Is there a gap in a qubit chain with the move 010 ↔ 110?

Each site of an infinite chain has the states |0⟩, |1⟩, and H = Σhᵢ, where hᵢ acts on 3 consecutive sites as P₁ + P₂, with orthogonal projectors on
P₁: 2|010⟩ − 3|110⟩
P₂: the span of |001⟩, |011⟩, |111⟩
Bound Δ, the infimum of the positive spectrum over all finite defects and domain walls between zero-energy states.

All bounds are rounded outwards (lower ones down, upper ones up). The percentage width comes from the printed bounds, as does the percentage after “at least”, which is rounded down.

Up to period 3, the repeating pattern on which no term acts is 0.

Upper bounds. H maps a finite defect in such patterns only to other shapes and positions of it, and any positive level among these is at least Δ. A search of hundreds of defects for low levels gave these examples:
- …000 1001 000…, …000 1011 000…, …000 11001 000… and …000 11011 000… form a closed class, which stays in place. On it 13H = [[34,−6,−6,0], [−6,39,0,−6], [−6,0,52,−6], [0,−6,−6,57]]. Here the lowest level is (39 − 3√13)/13 ≤ 2.168.
- …000 101 000…, …000 111 000…, …000 1101 000… and …000 1111 000… form a closed class, which stays in place. On it 13H = [[21,−6,−6,0], [−6,48,0,0], [−6,0,39,−6], [0,0,−6,61]]. Here the lowest level is at most 1.386, a root of 169x³ − 1690x² + 5109x − 4284.
- …000 1 000… and …000 11 000… form a closed class, which stays in place. On it 13H = [[17,−6], [−6,35]]. Here the lowest level is (26 − 3√13)/13 ≤ 1.16795.

On 4 sites, h₁+h₂ splits the strings on which it acts into connected classes:
0001 (and 2 more with this spectrum): 1
0010 0110: [[17,−6], [−6,22]]/13, eigenvalues 1, 2
0011 (and 2 more with this spectrum): 2
0100 1100 (and 1 more with this spectrum): [[4,−6], [−6,9]]/13, eigenvalues 0, 1
1010 1110: [[4,−6], [−6,22]]/13, characteristic polynomial 13x² − 26x + 4, eigenvalues (13 − 3√13)/13, (13 + 3√13)/13

On 5 sites, h₁+h₂+h₃ has these classes:
00001 (and 1 more with this spectrum): 1
00010 00110: [[17,−6], [−6,35]]/13, characteristic polynomial 13x² − 52x + 43, eigenvalues (26 − 3√13)/13, (26 + 3√13)/13
00011 (and 2 more with this spectrum): 2
00100 01100 (and 4 more with this spectrum): [[17,−6], [−6,22]]/13, eigenvalues 1, 2
00111 (and 2 more with this spectrum): 3
01000 11000: [[4,−6], [−6,9]]/13, eigenvalues 0, 1
01010 01110 11010 11110: [[8,−6,−6,0], [−6,35,0,0], [−6,0,13,−6], [0,0,−6,35]]/13, characteristic polynomial (13x² − 39x + 8)(13x² − 52x + 43), eigenvalues (39 − √1105)/26, (26 − 3√13)/13, (39 + √1105)/26, (26 + 3√13)/13
10100 11100 (and 1 more with this spectrum): [[4,−6], [−6,22]]/13, characteristic polynomial 13x² − 26x + 4, eigenvalues (13 − 3√13)/13, (13 + 3√13)/13

A short certificate, checked exactly, is M = 0.3{h₁,h₂} + 0.7{h₂,h₃} + {h₂,h₄} + {h₁,h₄} + ΣᵢΣ_P aᵢ(P) Pᵢ ≥ 0, where h = ΣP:
projector | a₁, a₂, a₃, a₄ | 1 − Σa
P₁ | 0.01, 0.2, 0.35, −0.03 | 0.47
P₂ | 0.43, 0.01, 0.08, 0.01 | 0.47
The anticommutators have total weight 1 at each distance up to 3, as in H², and farther terms commute and have products ≥ 0. So the translates of M add up to at most H² − 0.47H, and Δ ≥ 0.47. On the tightest classes of connected states on which a term acts, M is
000001 (and 1 more with this spectrum): 1/100
000010 000110 (and 1 more with this spectrum): [[46,−291], [−291,1855]]/650, eigenvalues 0.000525, 2.92
000011 (and 1 more with this spectrum): 9/100
000100 001100 (and 1 more with this spectrum): [[713,−1050], [−1050,2927]]/1300, eigenvalues 0.226, 2.57
010000 110000: [[4,−6], [−6,9]]/1300, eigenvalues 0, 1/100
010001 110001: [[817,−1206], [−1206,1822]]/1300, eigenvalues 1/100, 101/50
010010 010110 110010 110110: eigenvalues 1/20, 2/25, 9/100, 103/50
010011 110011 (and 1 more with this spectrum): [[921,−1206], [−1206,1926]]/1300, eigenvalues 9/100, 21/10
010100 011100 110100 111100 (and 1 more with this spectrum): [[144,−630,−6,0], [−630,2927,0,0], [−6,0,149,−630], [0,0,−630,2927]]/1300, eigenvalues 0.00323, 0.0128, 2.36, 2.36
100100 101100 (and 1 more with this spectrum): [[713,−1050], [−1050,1588]]/1300, eigenvalues 1/100, 44/25
101000 111000: [[80,−300], [−300,1279]]/1300, characteristic polynomial 84500x² − 88335x + 616, eigenvalues 0.00702, 1.04
101001 111001 (and 1 more with this spectrum): [[893,−1500], [−1500,5692]]/1300, eigenvalues 0.356, 4.71
101010 101110 111010 111110: [[4084,−9966,−8700,3600], [−9966,48230,3600,0], [−8700,3600,34071,−28566], [3600,0,−28566,89037]]/16900, eigenvalues 0.0000893, 1.34, 3.02, 6.02

Lower bounds. Let εₘ be the least nonzero level of m consecutive terms with open ends. Terms more than 2 apart commute, so their products are ≥ 0, and ‖h‖ ≤ 1. Squaring the block and adding its translates, as Knabe did, then gives Δ ≥ (mεₘ − 2²)/(m − 2), which no length below makes positive. More flexibly, a semidefinite program makes Σᵢⱼhᵢhⱼ/(m − |i − j|) − γΣhᵢ/m + Y⊗1 − 1⊗Y ≥ 0 on the block, where Y acts on the excited states of m − 1 terms, within each class of strings that they connect. Over all translates Y cancels and only distant products are missing, so H² ≥ γH and Δ ≥ γ.
m | largest matrix | εₘ ≥ | in the class of | unknowns in Y | γ | seconds
3 | 4 | 0.1679 | 10100 | 14 | 0.319 | 0.08
4 | 4 | 0.1679 | 101000 | 43 | 0.653 | 0.1
5 | 8 | 0.1679 | 1010000 | 106 | 0.991 | 0.3
6 | 8 | 0.1679 | 10100000 | 261 | 1.111 | 0.6
7 | 16 | 0.1679 | 101000000 | 636 | 1.16794 | 1
8 | 16 | 0.1679 | 1010000000 | – | not run | 0.2
9 | 32 | 0.1679 | 10100000000 | – | not run | 0.3

What mattered at m = 7. Each version of that inequality is limited by a worst block state (uncertified), whose products at distance 0, 1, … add up to about the best γ, in units of its energy. With Y = 0 it has 16, 16, 68, ≈0, ≈0, ≈0, ≈0% of its energy on successive terms, whereas Y forces equal shares.
version | % of its energy in the leading parts of h | products by distance | γ
Y = 0 | P₁: 68, P₂: 32 | 1.000, −0.267, −0.768, ≈0, ≈0, ≈0, ≈0 | none
no products beyond distance 2 | P₁: 61, P₂: 39 | 1.000, −0.164, −0.310 | 0.526
full | P₂: 93, P₁: 7 | 1.000, 0.288, −0.120, ≈0, ≈0, ≈0, ≈0 | 1.16794

So 1.16794 ≤ Δ ≤ 1.16795, a width of under 0.001% of the upper bound. The level ε₉ ≤ 0.1680, with 50, 50, ≈0, ≈0, ≈0, ≈0, ≈0, ≈0, ≈0% of its energy on successive terms, lies at least 85% below Δ: the ends put it inside the bulk gap.